Saturation field of competing exchange on the pendant-spin face-centred cubic lattice, J = (1, −3)

Spins 1/2 sit on the infinite face-centred cubic lattice with one extra site hanging from every site. Its 3D cell has two sites (A, B), and A(1,0,0) is A shifted by (1,0,0) cells. Each cell's seven bonds form two symmetry classes:
class 1, J₁ = 1: A–A(1,0,0), A–A(0,1,0), A–A(0,0,1), A–A(1,−1,0), A–A(1,0,1), A–A(0,1,1) (making a connected net)
class 2, J₂ = −3: A–B (to the pendant sites, making dimers)
H = Σ J Sᵢ·Sⱼ − h Σ Sᶻᵢ counts each bond once, with ħ = 1. Bound h*, the least h at which the fully polarized state is a ground state.

Bounds are rounded outwards (lower ones down, upper ones up), and a tiny safety margin can shift even round values. Gaps come from the printed bounds.

Let p₁, p₂ average the singlet projector Π = 1/4 − S·S by class, and n average ν = 1/2 − Sᶻ. A cell's energy exceeds the polarized state's by −6p₁ + 3p₂ + 2hn. Since 0 ≤ Πᵢⱼ ≤ νᵢ + νⱼ, and the antiferromagnetic couplings sum to 12 at A and 0 at B, h* ≤ 12.

Give a magnon, or one flipped spin, the amplitudes u = 5, 1 on A, B, changing sign with each step along the second or third axis. A bond's Π is then (Δu)²/2, and by class Σ(Δu)² is 4 × 10² = 400 and 16. So h* ≥ (400 − 3 × 16)/(2 × 26) = 88/13 > 6.769.

This optimized state lies below the polarized one for h under its entry, by interval arithmetic.
state | h* ≥
one magnon, with Bloch phases (0°, 180°, 180°) per cell | 6.772
A search for compact bound states of two, three or four magnons found none that beats one magnon.

Spread the coefficients of −6p₁ + 3p₂ + 2hn over a cluster to make an operator W, perhaps with added terms whose weights cancel over equivalent places. If W ≥ 0, then summing its symmetry copies shows that no state lies below the polarized one, so h* ≤ h. Here is one of 7 clusters tried with tuned weights, the best trade-off of bound and simplicity in its size range:
I, a class-1 tetrahedron with one of its 28 neighbours: A, A(1,0,0), A(0,1,0), A(0,0,−1), B(1,0,0)
The table has the best h at which a search by Newton's method certified each, to 0.001, with the number of free weights in brackets.
cluster | sites | equal weights | tuned weights | added pair terms | added three-site terms | gap relative to 6.772 | seconds
I | 5 | 8.001 | 6.773 (2) | 6.773 (4) | 6.773 (7) | 0.015% | 0.6

At h = 6.78, number the sites of I from 1 to 5 and share out these weights evenly:
Π, class 1, total −6: −3 over 1–2, 2–3, 2–4; −3 over 1–3, 1–4, 3–4
Π, class 2, total 3: 3 over 2–5
ν, A sites, total 6.78: 6.006 over 1, 3, 4; 0.774 over 2
ν, B sites, total 6.78: 6.78 over 5
With 1 to 5 flipped spins, W's lowest levels are 0.0020, 0.99, 3.9, 7.8, 14. Interval Cholesky factorization proves W ≥ 0.0019 outside the polarized state, where it vanishes, so h* ≤ 6.78. The table's 6.773 comes from a separate certificate at that h, with the weights tuned to seven decimals.

The best upper bound is the table's entry for I with tuned weights, whose certificate isn't printed. So 6.772 ≤ h* ≤ 6.773. The two sides are only 0.001 apart.